Bound states of a waveguide dead end with one lead

· · A · B · ↑
C D E F G H I
J K · · · L ·
M · · · · · ·

The lettered columns are 3, 2, 3, 3, 3, 2 and 3 wide, and the rows, from the top, 2, 3, 2 and 2 high. The arrow continues its row or column to infinity. With hard walls, bound the eigenvalues λₙ of −∇² below the continuum.

Bounds are rounded outwards (lower ones down, upper ones up). Gaps and binding energies come from the printed numbers.

The lead is 3 wide, so the continuum's edge is π²/9 = 1.096623. Cutting off the lead and separating these pieces, with Neumann conditions on all sides that aren't entirely wall, can only lower any level that lies below the edge:

piece | size | hard on | levels/π²
AE, BG | 3×5 | bottom, top | 0 + (1/5)² = 1/25; too high: (1/3)² + (1/5)² = 34/225
CD | 5×3 | left, top | (1/10)² + (1/6)² = 17/450; too high: (3/10)² + (1/6)² = 53/450
F | 3×3 | bottom, top | too high: 0 + (1/3)² = 1/9
HI | 5×3 | right | (1/10)² + 0 = 1/100; (3/10)² + 0 = 9/100; too high: (1/10)² + (1/3)² = 109/900
JM | 3×4 | left, bottom | (1/6)² + (1/8)² = 25/576; too high: (1/6)² + (3/8)² = 97/576
K | 2×2 | right, bottom | too high: (1/4)² + (1/4)² = 1/8
L | 2×2 | left, right, bottom | too high: (1/2)² + (1/4)² = 5/16

With six values below 1/9, at most six levels lie there. Hard walls around CDJK (5×5, with 2/25) prove at least one.

Cut each lead off. A hard wall at the cut raises the levels. A Robin wall with the coefficient κ = √(t − ε), where t is that lead's threshold, can only lower any level that lies below the energy ε. With ε at the edge, finite elements (Lehmann–Goerisch from below, Ritz from above) bracket the count:

lead kept, in widths | Robin levels ≥ | hard levels ≤ | count | time
0 | 0.6552, 0.8183, 0.9342, 1.008, 1.374 | 0.6554, 0.8748, 0.9551, 1.251 | 3 to 4 | 0.3 s
1/2 | 0.6552, 0.8527, 0.9444, 1.034, 1.358 | 0.6554, 0.8625, 0.9501, 1.121 | 3 to 4 | 0.4 s
3/2 | 0.6552, 0.8575, 0.9469, 1.049, 1.225 | 0.6554, 0.8582, 0.9477, 1.068, 1.361 | 4 | 0.4 s

Putting ε at each level gives the lower bounds below, and trial tails that decay at the rate κ give the upper ones. Binding is the edge minus the upper bound.

n | κ | lower | upper | binding/edge | gap/binding
1 | 0.6642 | 0.655300 | 0.655310 | 40.2% | 0.0023%
2 | 0.4885 | 0.857819 | 0.857891 | 21.8% | 0.030%
3 | 0.3862 | 0.947318 | 0.947371 | 13.6% | 0.036%
4 | 0.2004 | 1.05638 | 1.05641 | 3.67% | 0.075%

So exactly four levels lie below the edge. The maps give the trial probabilities in percent (uncertified), with the sign of ψ, or ± where both signs matter.

n = 1, with under 1% in the lead:
 ·  ·  1  · <1  ·  ·
33 26  7 <1 <1 <1 <1
22  9  ·  ·  · <1  ·
 2  ·  ·  ·  ·  ·  ·

n = 2, with 2% in the lead:
  ·   ·  <1   ·  +6   ·   ·
 <1  <1  +4  +9 +47 +21 +10
 <1  <1   ·   ·   ·  +1   ·
 <1   ·   ·   ·   ·   ·   ·

n = 3, with 2% in the lead:
  ·   ·  +8   ·  <1   ·   ·
 −4  +4 +54 +10  −2  −4  −4
 −6  −1   ·   ·   ·  <1   ·
 −1   ·   ·   ·   ·   ·   ·

n = 4, with 32% in the lead:
  ·   ·  +1   ·  −3   ·   ·
 <1  +1  +3  −4 −18  +5 +32
 −1  <1   ·   ·   ·  <1   ·
 <1   ·   ·   ·   ·   ·   ·